When does a Dirac level dive? Critical couplings of a Coulomb field with a cubic cap

In the continuum in three dimensions (ħ = c = 1, unit mass), the radial Dirac equations are G′ + κG/r = (1 + E − V)F and F′ − κF/r = (1 − E + V)G. Here V = −ζf, with f = (4 − r³/0.001)/0.3 for r < 0.1 and 1/r beyond. For κ = −1, 1 and −2, bound the ζ at which the lowest level reaches the lower continuum, E = −1. Errors are relative to that ζ.

Bounds are rounded outwards (lower ones down, upper ones up). Errors come from the printed numbers.

At E = −1, eliminating F leaves the form ∫[(G′ + κG/r)²/(ζf) + (2 − ζf)G²] dr, which is positive until the level dives. Completing the square with any y(r) gives ζ ≥ inf L, where L = (2 + y′ − 2κy/r)/((1 + y²)f). Setting the form to zero for a trial G, with averages in G², gives ζ ≤ (1 + √(1 + PK))/P, with P = ⟨f⟩ and K = ⟨(G′/G + κ/r)²/f⟩. From a simple start, and with coefficients from convex optimization, each step adds the term that does best and can be rounded and proved in interval arithmetic, with near ties going to the shorter formula. A few of the others, picked by rank, are compared with it, using unrounded and uncertified optima. The tables give L at a few radii, the lower bound's error, and the time to round and prove it. Errors are measured from the middle of a validated node count's interval.

Take κ = −1.
1. With y = 0.9, L = (2 + 1.8/r)/(1.81f) ≥ 1.1, tightest at r ≈ 0.097.
2. Adding r/√(0.04 + r²) removes 81% of the error. That gain would be 96% as large with 1/(0.2 + r) and 60% with 1/(0.05 + r). The constant drops out. With y = 1.4r/√(0.04 + r²), y′ + 2y/r = 7(3 + 50r²)/(1 + 25r²)^(3/2) and L ≥ 1.383, tightest at r ≈ 0.089 and 0.38.
A node count gives 1.4491 < ζ < 1.4492.
step | L(0.03) | L(0.081) | L(0.17) | L(0.39) | L(1) | error | time
1 | 2.59 | 1.16 | 1.18 | 1.43 | 2.10 | 24% | 20 ms
2 | 1.637 | 1.393 | 1.471 | 1.384 | 1.663 | 4.6% | 60 ms
G = r e^(−6.7r) has P ≈ 5.91941 and K = ⟨6.7²/f⟩ ≈ 10.1528, so ζ ≤ 1.490 (2.8%). G = r² e^(−12r^(1/3)) has P ≈ 5.43899 and K = ⟨(1/r − 4/r^(2/3))²/f⟩ ≈ 8.67818, so ζ ≤ 1.461 (0.82%).

Take κ = 1.
1. With y = −0.9, L = (2 + 1.8/r)/(1.81f) ≥ 1.1, tightest at r ≈ 0.098.
2. Adding 1/r removes 80% of the error. That gain would be 99.7% as large with r/(0.000025 + r²). The constant drops out. With y = −0.119/r, y′ − 2y/r = 0.357/r² and L ≥ 1.53, tightest at r ≈ 0.088 and 0.34.
A node count gives 1.6377 < ζ < 1.6378.
step | L(0.03) | L(0.072) | L(0.15) | L(0.32) | L(0.9) | error | time
1 | 2.59 | 1.23 | 1.16 | 1.35 | 1.99 | 33% | 10 ms
2 | 1.80 | 1.57 | 1.64 | 1.54 | 2.16 | 6.6% | 30 ms
G = r² e^(−9.4r) has P ≈ 4.61526 and K = ⟨(3/r − 9.4)²/f⟩ ≈ 10.3514, so ζ ≤ 1.730 (5.6%). G = r⁴ e^(−20r^(1/3)) has P ≈ 4.02428 and K = ⟨(5/r − 20/(3r^(2/3)))²/f⟩ ≈ 7.72248, so ζ ≤ 1.656 (1.1%).

Take κ = −2.
1. With y = 1, L = (2 + 4/r)/(2f) ≥ 2.09, tightest at r ≈ 0.099.
2. Adding r/(0.0025 + r²) removes 77% of the error. That gain would be 97% as large with e^(−10r). With y = 1.55 − 0.106r/(0.0025 + r²), y′ + 4y/r = 6.2/r − 212(1 + 240r²)/(1 + 400r²)² and L ≥ 2.332, tightest at r ≈ 0.090 and 0.38.
3. Adding r e^(−50r) removes 46% of the error. That gain would be 86% as large with r/√(0.0025 + r²). With y = 1.4 − 0.085r/(0.0025 + r²) − 51r e^(−50r), y′ + 4y/r = 5.6/r − 170(1 + 240r²)/(1 + 400r²)² + 255(10r − 1)e^(−50r) and L ≥ 2.365, tightest at r ≈ 0.038, 0.096 and 0.28.
A node count gives 2.4043 < ζ < 2.4044.
step | L(0.05) | L(0.097) | L(0.18) | L(0.36) | L(0.9) | error | time
1 | 3.17 | 2.10 | 2.18 | 2.36 | 2.90 | 13% | 10 ms
2 | 2.572 | 2.343 | 2.413 | 2.333 | 2.505 | 3.0% | 80 ms
3 | 2.465 | 2.367 | 2.386 | 2.375 | 2.631 | 1.6% | 0.2 s
G = r² e^(−12r) has P ≈ 5.78153 and K = ⟨12²/f⟩ ≈ 30.1305, so ζ ≤ 2.463 (2.4%). G = r⁴ e^(−22r^(1/3)) has P ≈ 5.22718 and K = ⟨(2/r − 22/(3r^(2/3)))²/f⟩ ≈ 25.6639, so ζ ≤ 2.416 (0.48%).

The local and trial bounds alone prove that κ = −1 dives before κ = 1, and prove that κ = 1 dives before κ = −2. With ζ = Z/137, they put the critical charge for κ = −1 between 189.4 and 200.2.